Sharing out the kinetic energy in Li₂H₃⁸⁺ as an evenly spaced chain

Nuclei 1–5, of charges 3, 1, 1, 1, 3, are fixed on the z axis at 0, 0.5, 1, 1.5 and 2. An electron in ℝ³, at distances r₁, …, r₅ from them, has H = −½Δ − 3/r₁ − 1/r₂ − 1/r₃ − 1/r₄ − 3/r₅ in atomic units. How well do fragments of fewer than 5 nuclei bound its ground energy E from below?

Bounds are rounded outwards (lower ones down, upper ones up). Gaps, and the percentages of them closed, come from the printed bounds.

The point group D∞h makes the sites within {1,5} and {2,4} equivalent. The distances are
site | to 1 | to 2 | to 3 | to 4 | to 5
1 | 0 | 0.5 | 1 | 1.5 | 2
2 | 0.5 | 0 | 0.5 | 1 | 1.5
3 | 1 | 0.5 | 0 | 0.5 | 1

If H is an average of Hamiltonians with charges on fewer sites, E is at least the average of their ground energies, since H's ground state is a trial state for each of these fragments. If each fragment's weight is shared among its images under D∞h, it's enough to match the total charges 6 on {1,5}, 2 on {2,4} and 1 on {3}. Single atoms do best with charge 9 each and the weights 2/3, 2/9 and 1/9, which gives E ≥ −40.5. For more sites, a search with linear programs picks weights, and charges in steps of 0.5. Pairs are certified in spheroidal coordinates, larger fragments by Birman–Schwinger.

With nearest-neighbour pairs:
−½Δ − 7/r₁ − 2/r₂ (sites 0.5 apart) ≥ −28.56, weight 6/7
−½Δ − 2/r₂ − 7/r₃ (sites 0.5 apart) ≥ −28.56, weight 1/7
The charges add up: (6/7)(7) = 6 on {1,5}; (6/7)(2) + (1/7)(2) = 2 on {2,4}; (1/7)(7) = 1 on {3}. So E ≥ −(6/7)(28.56) − (1/7)(28.56) ≥ −28.56.

With all pairs:
−½Δ − 4.5/r₁ − 4.5/r₃ (sites 1 apart) ≥ −15.32, weight 2/9
−½Δ − 4.5/r₁ − 4.5/r₄ (sites 1.5 apart) ≥ −13.27, weight 4/9
−½Δ − 4.5/r₁ − 4.5/r₅ (sites 2 apart) ≥ −12.40, weight 1/3
The charges add up: (2/9)(4.5) + (4/9)(4.5) + (1/3)(9) = 6 on {1,5}; (4/9)(4.5) = 2 on {2,4}; (2/9)(4.5) = 1 on {3}. So E ≥ −(2/9)(15.32) − (4/9)(13.27) − (1/3)(12.40) ≥ −13.44.

With triples:
−½Δ − 3/r₁ − 2.5/r₂ − 4/r₄ (sites 0.5, 1.5, 1 apart) ≥ −13.36, weight 8/81
−½Δ − 2/r₁ − 2.5/r₂ − 3.5/r₅ (sites 0.5, 2, 1.5 apart) ≥ −9.29, weight 44/81
−½Δ − 3.5/r₁ − 2.5/r₃ − 3.5/r₅ (sites 1, 2, 1 apart) ≥ −11.07, weight 4/27
−½Δ − 4/r₁ − 3/r₃ − 4/r₅ ≥ −13.67, weight 17/81
The charges add up: (8/81)(3) + (44/81)(5.5) + (4/27)(7) + (17/81)(8) = 6 on {1,5}; (8/81)(6.5) + (44/81)(2.5) = 2 on {2,4}; (4/27)(2.5) + (17/81)(3) = 1 on {3}. So E ≥ −(8/81)(13.36) − (44/81)(9.29) − (4/27)(11.07) − (17/81)(13.67) ≥ −10.88.

With quadruples:
−½Δ − 3/r₁ − 1/r₂ − 1.5/r₃ − 3.5/r₅ (sites 0.5, 1, 2, 0.5, 1.5, 1 apart) ≥ −10.28, weight 2/7
−½Δ − 3/r₁ − 1/r₂ − 2/r₃ − 3.5/r₅ ≥ −11.08, weight 2/7
−½Δ − 2.5/r₁ − 1.5/r₂ − 1.5/r₄ − 2.5/r₅ (sites 0.5, 1.5, 2, 1, 1.5, 0.5 apart) ≥ −8.81, weight 2/7
−½Δ − 3/r₁ − 2/r₂ − 2/r₄ − 3/r₅ ≥ −12.08, weight 1/7
The charges add up: (2/7)(6.5) + (2/7)(6.5) + (2/7)(5) + (1/7)(6) = 6 on {1,5}; (2/7)(1) + (2/7)(1) + (2/7)(3) + (1/7)(4) = 2 on {2,4}; (2/7)(1.5) + (2/7)(2) = 1 on {3}. So E ≥ −(2/7)(10.28) − (2/7)(11.08) − (2/7)(8.81) − (1/7)(12.08) ≥ −10.35.

All 5 nuclei together, with 20 Sturmian shells each, give −10.220 ≤ E ≤ −10.201 in 0.5 s. Gaps are measured from −10.201.
fragments | site sets tried | lower | gap/(−E) | previous gap closed | added time
atoms | 3 | −40.5 | 297% | – | –
nearest-neighbour pairs | 2 | −28.56 | 180% | 39% | 0.3 s
all pairs | 6 | −13.44 | 32% | 82% | 0.2 s
triples | 6 | −10.88 | 6.7% | 79% | 5.3 s
quadruples | 3 | −10.35 | 1.5% | 78% | 10 s

By weight, the chosen pairs are 1.56 apart, against 1.00 over all 10 pairs. Searching again without one pair and its equivalents takes −13.44 to −20.35 for {1,5}, −14.45 for {1,3} and −13.70 for {1,4}. The pair bound lets each fragment choose its own state, with these uncertified moments:
state | ⟨−½Δ⟩ | ⟨1/r⟩ at 1,5 | ⟨1/r⟩ at 2,4 | ⟨1/r⟩ at 3
{1,3}, charges 4.5, 4.5 | 8.84 | 2.68 | – | 2.68
{1,4}, charges 4.5, 4.5 | 9.55 | 2.53 | 2.53 | –
{1,5}, charges 4.5, 4.5 | 9.99 | 2.49 | – | –
all 5 | 4.1 | 1.59 | 1.60 | 1.51
On average they pay 9.54 of kinetic energy for 23.0 of attraction, where the real state pays 4.1 for 14.3.

The nuclei repel by at least 31.50, so the −28.56 from nearest-neighbour pairs, unlike the atoms' bound, puts this geometry above −4.5, the energy of Li²⁺ and 4 distant bare nuclei.